Bosons at fillings 1/2, 3 and 20 of the lowest Landau level, above a metal gate and a contact force

Spinless bosons on the infinite plane are confined to the lowest Landau level, with ν particles per flux quantum. Lengths are in magnetic lengths. A metal plane at distance 2 gives each charge an opposite image. The pair potential is v(r) = 0.5 × (1/r − 1/√(r² + 16)), with transform v̂(k) = 0.5 × 2π(1 − exp(−4k))/k. A contact force adds the pseudopotential V₀ = 1. We bound ε, the least interaction energy per particle less the uniform mean field, in this projected model.

Bounds are rounded outwards: lower ones and their terms down, and upper ones (the trial states' energies) up. Gaps and percentages come from the printed numbers.

The guiding centres Rⱼ have a structure factor s = ⟨|Σⱼ exp(ik·Rⱼ)|²⟩/N ≥ 0, averaged over angles and without the mean density's peak. Write x = k² and [f] = ∫s f exp(−x/2) dx. A particle has on average aₘ = 2ν − 2(−1)ᵐ + [Lₘ] ≥ 0 partners of relative angular momentum m, with Laguerre's Lₘ(x). The statistics make aₘ = 0 for odd m. With U = 1 + v̂/(4π), ε = ε₀ + [U]/2, where ε₀ = −½∫U exp(−x/2) dx = −1.255, rounded down. Since s ≥ 0, any W ≤ U has [W] ≤ [U]. A certificate is a W whose moment the constraints bound from below. Interval arithmetic proves each inequality for all x > 0.

ν = 1/2.
W = 1.17L₀ + 0.02L₁ = 1.19 − 0.02x ≤ U

x | 0.5 | 1 | 2 | 4 | 7 | 10 | 15
U | 1.333 | 1.245 | 1.176 | 1.125 | 1.094 | 1.079 | 1.065
W | 1.180 | 1.170 | 1.150 | 1.110 | 1.050 | 0.990 | 0.890

So [W] = 2.3 − 2.38ν + 1.17a₀, and ε ≥ −1.255 + 0.555 = −0.700.

ν = 3.
W = −0.196L₁ + 0.025L₃ = −0.171 + 0.121x + 0.075x²/2 − 0.025x³/6 ≤ U

x | 0.5 | 1 | 2 | 4 | 7.4 | 10 | 15
U | 1.333 | 1.245 | 1.176 | 1.125 | 1.092 | 1.079 | 1.065
W | −0.102 | −0.017 | 0.188 | 0.646 | 1.089 | 0.622 | −3.981

So [W] = 0.342 + 0.342ν, and ε ≥ −1.255 + 0.684 = −0.571.

ν = 20. Use the same certificate.

So [W] = 0.342 + 0.342ν, and ε ≥ −1.255 + 3.591 = 2.336.

From above, a condensate with one vortex in each cell of area 2π has ε = νΣU(G²) exp(−G²/2), over nonzero reciprocal vectors. The triangular lattice's first shells, of six each, have G² = 4π/√3 times 1, 3 and 4, where U = 1.093, 1.054 and 1.046. The table sums all shells, unrounded.

State | ν = 1/2 | ν = 3 | ν = 20
triangular vortex lattice | 0.09 | 0.53 | 3.49
square vortex lattice | 0.10 | 0.60 | 3.97

Optimized lower bounds follow, first from the pair constraints up to a given m, and last with one group of them left out.

Constraints | ν = 1/2 | ν = 3 | ν = 20 | Time
s ≥ 0 alone | −1.26 | −1.26 | −1.26 | –
m ≤ 1 | −0.70 | −1.26 | −1.26 | 0.02 s
m ≤ 3 | −0.70 | −0.57 | 2.34 | 0.03 s
m ≤ 5 | −0.70 | −0.53 | 2.43 | 0.04 s
m ≤ 7 | −0.69 | −0.53 | 2.43 | 0.06 s
m ≤ 11 | −0.69 | −0.52 | 2.44 | 0.09 s
m ≤ 15 | −0.69 | −0.52 | 2.44 | 0.1 s
m ≤ 19 | −0.69 | −0.52 | 2.44 | 0.1 s
m ≤ 19 without the statistics' zeros | −0.70 | −1.26 | −1.26 | –
m ≤ 19 without aₘ ≥ 0 | −1.00 | −0.56 | 2.40 | –

With gaps relative to |ε₀|:
At ν = 1/2, −0.69 ≤ ε ≤ 0.09 (62%).
At ν = 3, −0.52 ≤ ε ≤ 0.53 (84%).
At ν = 20, 2.44 ≤ ε ≤ 3.49 (84%).

The first amplitudes at the relaxations' optima are uncertified, and 0 means under 0.0005.

m | 0 | 2 | 4 | 6
pseudopotential Vₘ | 1.33 | 0.0697 | 0.0360 | 0.0230
ν = 1/2: aₘ with pair constraints | 0 | 1.58 | 5.18 | 0
in the best trial state | 1.16 | 3.07 | 0 | 4.29
ν = 3: aₘ with pair constraints | 5.35 | 19.71 | 0 | 20.59
in the best trial state | 6.96 | 18.39 | 0 | 25.71
ν = 20: aₘ with pair constraints | 44.77 | 123.97 | 0 | 165.88
in the best trial state | 46.38 | 122.63 | 0 | 171.42